Proving Temple's hypothesis for ¹Σ⁺, ³Σ⁺ and ³Π in two electrons on charges 3/2, 3/2 and 1 (line, R = 1.25 bohr)

Two electrons move in the continuum around fixed point charges: X(1), X(2) and X(3) lie on a line in that order, with spacing R, where R = 1.25. In atomic units Ĥ = h₁ + h₂ + 1/r₁₂, with h = −∇²/2 − (3/2)/r_X(1) − (3/2)/r_X(2) − 1/r_X(3). Energies omit the Coulomb energy among the centres, (3/2)/1.25 + (9/4)/1.25 + (3/2)/2.5 = 3.6. The point group is C∞v, of whose rotations about the z axis only multiples of 45° are used to sort the states. In each of the sectors ¹Σ⁺ (totally symmetric), ³Σ⁺ and ³Π (transforming like x), the levels are E₀ ≤ E₁ ≤ …, with each multiplet counted once. How much repulsion must a bound on E₁ keep for Temple's inequality to bound E₀?

Bounds are rounded outwards (lower ones and ρ down, upper ones up). Gaps and widths come from the printed numbers, and the gaps are rounded up.

For a normalized ψ of K symmetrized correlated Gaussians, λ = ⟨Ĥ⟩ is an upper bound and r = (Ĥ − λ)ψ is the residual. If λ < ρ ≤ E₁, then (Ĥ − E₀)(Ĥ − ρ) ≥ 0, which gives Temple's E₀ ≥ λ − ‖r‖²/(ρ − λ). Even with half its kinetic energy, h is certified to stay above −4.5. So with T the electrons' kinetic energy and any s > 0, Ĥ + c ≥ (T + s)/2 for c = 9 + s/2. Dividing the product by Ĥ + c discounts the residual's short wavelengths, and gives the weighted bound E₀ ≥ λ − μ(ρ + c)/(ρ − λ) for a certified μ ≥ 2⟨r|(T + s)⁻¹|r⟩. Both norms are rounded up far enough to cover the rounding of λ.

The states of h below −0.39 are counted by the eigenvalues above 1 of its Birman–Schwinger kernel. Expanding that in 1518 Sturmians, with a bound on the rest, shows that eigenvalue number 31 is at most 0.949, so there are only 30: 10×σ + 6×π + 3×δ + φ. Gaussian orbitals |i⟩ approximate those, and 5×σ + 3×π + δ more, marked °, allow for correlation. Bounds on their residuals prove h ≥ Σ eᵢ|i⟩⟨i| − 0.39(1 − P), where P projects on all 43. These are the main ones used below, with their radius about the centre of charge, their mean inverse distance from each kind of centre (which shows where they sit) and their e:

orbital | √⟨r²⟩ | ⟨1/r_X(1)⟩ | ⟨1/r_X(2)⟩ | ⟨1/r_X(3)⟩ | e
1σ | 1.02 | 1.09 | 1.52 | 0.70 | −3.1716
2σ | 1.50 | 1.17 | 0.88 | 0.86 | −2.2066
1π | 1.92 | 0.58 | 0.67 | 0.51 | −1.4381
3σ | 2.15 | 0.59 | 0.85 | 0.82 | −1.4049
4σ | 2.7 | 0.55 | 0.47 | 0.50 | −1.0595
2π | 2.8 | 0.44 | 0.43 | 0.44 | −0.8974
5σ | 3.5 | 0.43 | 0.39 | 0.37 | −0.8821
3π | 4.2 | 0.31 | 0.35 | 0.29 | −0.7182
6σ | 4.5 | 0.28 | 0.37 | 0.34 | −0.6793
4π | 4.6 | 0.27 | 0.26 | 0.27 | −0.5180
5π | 5.7 | 0.24 | 0.24 | 0.24 | −0.4987
9σ | 6.3 | 0.24 | 0.22 | 0.21 | −0.4898
7π° | 3.3 | 0.57 | 0.63 | 0.64 | −0.1546
12σ° | 3.2 | 0.87 | 0.83 | 0.57 | −0.0977

Without repulsion a configuration has its bare energy, the sum of its e. A state with an electron outside P is only known to lie above −3.1716 − 0.39 = −3.5616, a ceiling on every bound from these orbitals. Bazley's projection restores part of the repulsion: by Cauchy–Schwarz, 1/r₁₂ is at least the operator that is (Q r₁₂ Q)⁻¹ on a set Q of configurations and 0 elsewhere, so that replacement lowers every level. A bound is set either by an eigenvalue of the matrix inside Q or by something left outside. Q starts from the lowest two configurations. Each later step adds the lowest one outside if that holds the bound down, and otherwise the one that gains most at that step. The first few give a certificate: with their bare energies D on a diagonal and a rounded matrix M ≥ Q r₁₂ Q, completing squares in D + M⁻¹ − x leaves as many negative ones as there are eigenvalues below x. That is done with the exact M⁻¹ and shown rounded, without terms under 0.0005, and rounding M and x can leave it a little below the table's row for the same configurations. The conclusions use each table's last row, and not these short certificates. Each table also shows how far below λ the two bounds on E₀ fall with that ρ, rounded up.

¹Σ⁺ has 15·16/2 (σ⊗σ) + 9·10/2 (π⊗π) + 4·5/2 (δ⊗δ) + 1·2/2 (φ⊗φ) = 176 configurations. With K = 256 (51 s), λ = −5.4220602, ‖r‖² = 0.0446, s = 2, c = 10 and μ = 3.47×10⁻⁶.

added to Q | its bare energy | ρ set by | ρ | ρ − λ | Temple gap | weighted gap
nothing |  | 1σ 2σ | −5.379 | 0.0430602 | 1.04 | 0.0003724
(1σ)² | −3.1716 − 3.1716 = −6.3432 | 1σ 2σ | −5.379 | 0.0430602 | 1.04 | 0.0003724
1σ 2σ | −3.1716 − 2.2066 = −5.3782 | Q's matrix | −4.639 | 0.7830602 | 0.0570 | 0.0000238
1σ 5σ | −3.1716 − 0.8821 = −4.0537 | Q's matrix | −4.625 | 0.7970602 | 0.0560 | 0.0000235
1σ 12σ° | −3.1716 − 0.0977 = −3.2693 | Q's matrix | −4.612 | 0.8100602 | 0.0551 | 0.0000231
1σ 9σ | −3.1716 − 0.4898 = −3.6614 | Q's matrix | −4.602 | 0.8200602 | 0.0544 | 0.0000229
2σ 4σ | −2.2066 − 1.0595 = −3.2661 | Q's matrix | −4.594 | 0.8280602 | 0.0539 | 0.0000227
all 176 |  | Q's matrix | −4.548 | 0.8740602 | 0.0511 | 0.0000217

Dropping the repulsion already gives ρ > λ. For the first three, with x = −4.627:

rows of M | rows of M⁻¹, to four decimals | diagonal of D + M⁻¹ − x
1.293  −0.004  −0.028 | 0.7736  0.0041  0.0069 | −0.9426
−0.004  1.353  −0.352 | 0.0041  0.7599  0.0798 | 0.0087
−0.028  −0.352  3.352 | 0.0069  0.0798  0.3068 | 0.8801

The quadratic form is about −0.943(v₁ − 0.004v₂ − 0.007v₃)² + 0.880(v₃ + 0.091v₂)² + 0.0015v₂². Outside Q nothing is below 1σ 3σ at −4.5765, so E₁ ≥ −4.627, against the table's −4.625.

³Σ⁺ has 15·14/2 (σ⊗σ) + 9·8/2 (π⊗π) + 4·3/2 (δ⊗δ) = 147 configurations. With K = 256 (52 s), λ = −4.8082608, ‖r‖² = 0.0560, s = 2, c = 10 and μ = 4.56×10⁻⁶.

added to Q | its bare energy | ρ set by | ρ | ρ − λ | Temple gap | weighted gap
nothing |  | 1σ 3σ | −4.577 | 0.2312608 | 0.243 | 0.0001070
1σ 2σ | −3.1716 − 2.2066 = −5.3782 | 1σ 3σ | −4.577 | 0.2312608 | 0.243 | 0.0001070
1σ 3σ | −3.1716 − 1.4049 = −4.5765 | 1σ 4σ | −4.232 | 0.5762608 | 0.0972 | 0.0000457
1σ 4σ | −3.1716 − 1.0595 = −4.2311 | Q's matrix | −4.131 | 0.6772608 | 0.0827 | 0.0000396
1σ 6σ | −3.1716 − 0.6793 = −3.8509 | Q's matrix | −4.123 | 0.6852608 | 0.0818 | 0.0000392
2σ 5σ | −2.2066 − 0.8821 = −3.0887 | Q's matrix | −4.120 | 0.6882608 | 0.0814 | 0.0000390
2σ 12σ° | −2.2066 − 0.0977 = −2.3043 | Q's matrix | −4.117 | 0.6912608 | 0.0811 | 0.0000389
all 147 |  | Q's matrix | −4.094 | 0.7142608 | 0.0785 | 0.0000378

Dropping the repulsion already gives ρ > λ. For the first three, with x = −4.131:

rows of M | rows of M⁻¹, to four decimals | diagonal of D + M⁻¹ − x
1.946  −0.132  −0.093 | 0.5170  0.0321  0.0205 | −0.7302
−0.132  2.251  −0.192 | 0.0321  0.4490  0.0336 | 0.0035
−0.093  −0.192  2.651 | 0.0205  0.0336  0.3804 | 0.2803

The quadratic form is about −0.730(v₁ − 0.044v₂ − 0.028v₃)² + 0.281(v₃ + 0.123v₂)² + 0.0007v₂². Outside Q nothing is below 1σ 5σ at −4.0537, so E₁ ≥ −4.131.

³Π has 15·9 (σ⊗π) + 9·4 (π⊗δ) + 4·1 (δ⊗φ) = 175 configurations. With K = 256 (74 s), λ = −4.091866, ‖r‖² = 0.0378, s = 2, c = 10 and μ = 1.51×10⁻⁵. This ψ also reaches ³Φ, which Bazley's bound puts above −3.5616.

added to Q | its bare energy | ρ set by | ρ | ρ − λ | Temple gap | weighted gap
nothing |  | 1σ 2π | −4.069 | 0.022866 | 1.66 | 0.003917
1σ 1π | −3.1716 − 1.4381 = −4.6097 | 1σ 2π | −4.069 | 0.022866 | 1.66 | 0.003917
1σ 2π | −3.1716 − 0.8974 = −4.0690 | 1σ 3π | −3.890 | 0.201866 | 0.188 | 0.000458
1σ 3π | −3.1716 − 0.7182 = −3.8898 | Q's matrix | −3.716 | 0.375866 | 0.101 | 0.000253
1σ 7π° | −3.1716 − 0.1546 = −3.3262 | Q's matrix | −3.712 | 0.379866 | 0.0996 | 0.000250
1σ 5π | −3.1716 − 0.4987 = −3.6703 | Q's matrix | −3.709 | 0.382866 | 0.0988 | 0.000249
2σ 4π | −2.2066 − 0.5180 = −2.7246 | Q's matrix | −3.707 | 0.384866 | 0.0983 | 0.000247
all 175 |  | Q's matrix | −3.700 | 0.391866 | 0.0965 | 0.000243

Dropping the repulsion already gives ρ > λ. For the first three, with x = −3.718:

rows of M | rows of M⁻¹, to four decimals | diagonal of D + M⁻¹ − x
2.13  −0.06  −0.50 | 0.4838  0.0090  0.0600 | −0.4079
−0.06  2.84  0.06 | 0.0090  0.3524  −0.0041 | 0.0014
−0.50  0.06  4.02 | 0.0600  −0.0041  0.2563 | 0.0845

The quadratic form is about −0.408(v₁ − 0.022v₂ − 0.147v₃)² + 0.0933(v₃ − 0.030v₂)² + 0.0015v₂². Outside Q nothing is below 1σ 4π at −3.6896, so E₁ ≥ −3.718, against the table's −3.716.

Below, E₀ is enclosed by λ and the smallest gap. Separate Ritz calculations bound E₁ from above. The width of E₀'s enclosure is given relative to the ionization energy (the ion's ground energy, from a separate trial function, less this level's upper bound: −3.171 + 5.422 = 2.251 for ¹Σ⁺, −3.171 + 4.808 = 1.637 for ³Σ⁺, −3.171 + 4.091 = 0.920 for ³Π).

sector | leading configurations of E₀ → E₁ (uncertified) | E₀ | width | E₁ | E₁ − E₀
¹Σ⁺ | (1σ)² (95%) → 1σ 2σ (92%) | [−5.4220819, −5.4220602] | 0.00096% | [−4.548, −4.507] | [0.874, 0.916]
³Σ⁺ | 1σ 2σ (98%) → 1σ 3σ (93%) | [−4.8082986, −4.8082608] | 0.0023% | [−4.094, −4.086] | [0.714, 0.723]
³Π | 1σ 1π (96%) → 1σ 2π (89%) | [−4.092109, −4.091866] | 0.026% | [−3.7, −3.691] | [0.391, 0.402]

The second Ritz value of ψ's Gaussians, −4.081 in ³Σ⁺ and −3.684 in ³Π, is above E₁ and would be a false ρ. The lowest triplet is ³Σ⁺, as the same methods give ³Π ≥ −4.092109, ³Δ ≥ −3.6331 and at least −3.5616 in every other sector.